Hydrogen in a spherical cavity with a harmonic potential and a Neumann wall: local-energy bounds

In atomic units, H = −½∇² − 1/r + 0.00125r² acts in the 3D continuum region r < 6, with ∂ψ/∂r = 0 at r = 6. Bound E, the lowest level with ℓ = 1, from both sides. Levels are counted within that sector.

Bounds are rounded outwards (lower ones down, upper ones up). Gaps come from the printed numbers.

Put r = 6x and write the radial function as r f(x). On 0 < x < 1,
  Hf = [−25x f″ − 100f′ − (300 − 81x³)f]/(1800x).
The boundary condition is f′(1) = −f(1). If f > 0 inside, E lies between the extremes of the local energy e = Hf/f (Barta). For e to stay finite, f needs f′(0) = −3f(0) (the cusp).

For f = a₀ + a₁x + a₂x² that means 3a₀ + a₁ = 0 and a₀ + 2a₁ + 3a₂ = 0, so f = 3 − 9x + 5x². It has a zero between 0 and 1/2, since f(1/2) = −1/4, and gives no bound.

Degree 6 allows:
  f = 11 − 33x + 51x² − 51x³ + 35x⁴ − 15x⁵ + 3x⁶,
  f′ = −33 + 102x − 153x² + 140x³ − 75x⁴ + 18x⁵,
  f″ = 102 − 306x + 420x² − 300x³ + 90x⁴,
  1800x·Hf = −2850x + 7650x² − 8309x³ + 1827x⁴ + 4581x⁵ − 5031x⁶ + 2835x⁷ − 1215x⁸ + 243x⁹,
  e = (−2850 + 7650x − 8309x² + 1827x³ + 4581x⁴ − 5031x⁵ + 2835x⁶ − 1215x⁷ + 243x⁸)/(19800 − 59400x + 91800x² − 91800x³ + 63000x⁴ − 27000x⁵ + 5400x⁶).
Expand both polynomials in x^j(1 − x)^(8 − j):
j | numerator | denominator | ratio
0 | −2850 | 19800 | −0.1439
1 | −15150 | 99000 | −0.1530
2 | −34559 | 230400 | −0.1500
3 | −46977 | 320400 | −0.1466
4 | −42669 | 288000 | −0.1482
5 | −26467 | 172800 | −0.1532
6 | −10287 | 68400 | −0.1504
7 | −2283 | 16200 | −0.1409
8 | −269 | 1800 | −0.1494
The denominators are positive, so f has no other zero and e is a weighted mean of the ratios. Rows 5 and 7 prove −0.1532 ≤ E ≤ −0.1409. Subdivision sharpens that to −0.1495 ≤ E ≤ −0.1439, with e least at x = 1.

Degree 8 does better:
  f = 244 − 732x + 1139x² − 1192x³ + 958x⁴ − 611x⁵ + 295x⁶ − 93x⁷ + 14x⁸,
  f′ = −732 + 2278x − 3576x² + 3832x³ − 3055x⁴ + 1770x⁵ − 651x⁶ + 112x⁷,
  f″ = 2278 − 7152x + 11496x² − 12220x³ + 8850x⁴ − 3906x⁵ + 784x⁶,
  1800x·Hf = −65150x + 194700x² − 293236x³ + 264308x⁴ − 122691x⁵ − 22302x⁶ + 74698x⁷ − 53691x⁸ + 23895x⁹ − 7533x¹⁰ + 1134x¹¹,
  e = (−65150 + 194700x − 293236x² + 264308x³ − 122691x⁴ − 22302x⁵ + 74698x⁶ − 53691x⁷ + 23895x⁸ − 7533x⁹ + 1134x¹⁰)/(439200 − 1317600x + 2050200x² − 2145600x³ + 1724400x⁴ − 1099800x⁵ + 531000x⁶ − 167400x⁷ + 25200x⁸).
Expand both polynomials in x^j(1 − x)^(10 − j):
j | numerator | denominator | ratio
0 | −65150 | 439200 | −0.148338
1 | −456800 | 3074400 | −0.148582
2 | −1472686 | 9955800 | −0.147922
3 | −2890380 | 19526400 | −0.148024
4 | −3809843 | 25664400 | −0.148449
5 | −3514796 | 23661000 | −0.148548
6 | −2302217 | 15530400 | −0.148239
7 | −1065375 | 7187400 | −0.148228
8 | −335065 | 2255400 | −0.148561
9 | −64612 | 435600 | −0.148329
10 | −5868 | 39600 | −0.148182
Rows 1 and 2 prove −0.148582 ≤ E ≤ −0.147922. Subdivision sharpens that to −0.148382 ≤ E ≤ −0.148181, with e least near x = 0.06.

The next level in the sector is Δ ≈ 0.281 higher. Polynomials fitted to flatten e about a numerical solution's energy, checked exactly, give:
degree | lower | upper | gap/Δ | seconds
4 | −0.186 | −0.107 | 0.28 | 0.008
6 | −0.1495 | −0.1471 | 0.0085 | 0.009
8 | −0.148334 | −0.148290 | 1.6e-4 | 0.01
10 | −0.14831279 | −0.14831218 | 2.2e-6 | 0.02
13 | −0.14831248644 | −0.14831248577 | 2.4e-9 | 0.03

At E ≈ −0.1483 the eigenfunction's series begins 1 − 3x + 4.67x² − 4.89x³ + 3.99x⁴ − 2.75x⁵, and f/244 begins 1 − 3x + 4.67x² − 4.89x³ + 3.93x⁴ − 2.50x⁵. The printed f of degree 8 has ⟨r⟩ ≈ 4.255, against 4.255 for the eigenfunction (both uncertified). Its bounds are 7.2e-4 Δ apart, while its mean energy is only 8.0e-9 Δ above E (from unrounded values).

Local-energy bounds on the same level with ∂ψ/∂r = −σψ at r = 6:
σ | lower | upper
0 | −0.14832 | −0.14831
0.2 | −0.11791 | −0.11790
2 | −0.06046 | −0.06045
∞ (ψ = 0) | −0.04252 | −0.04251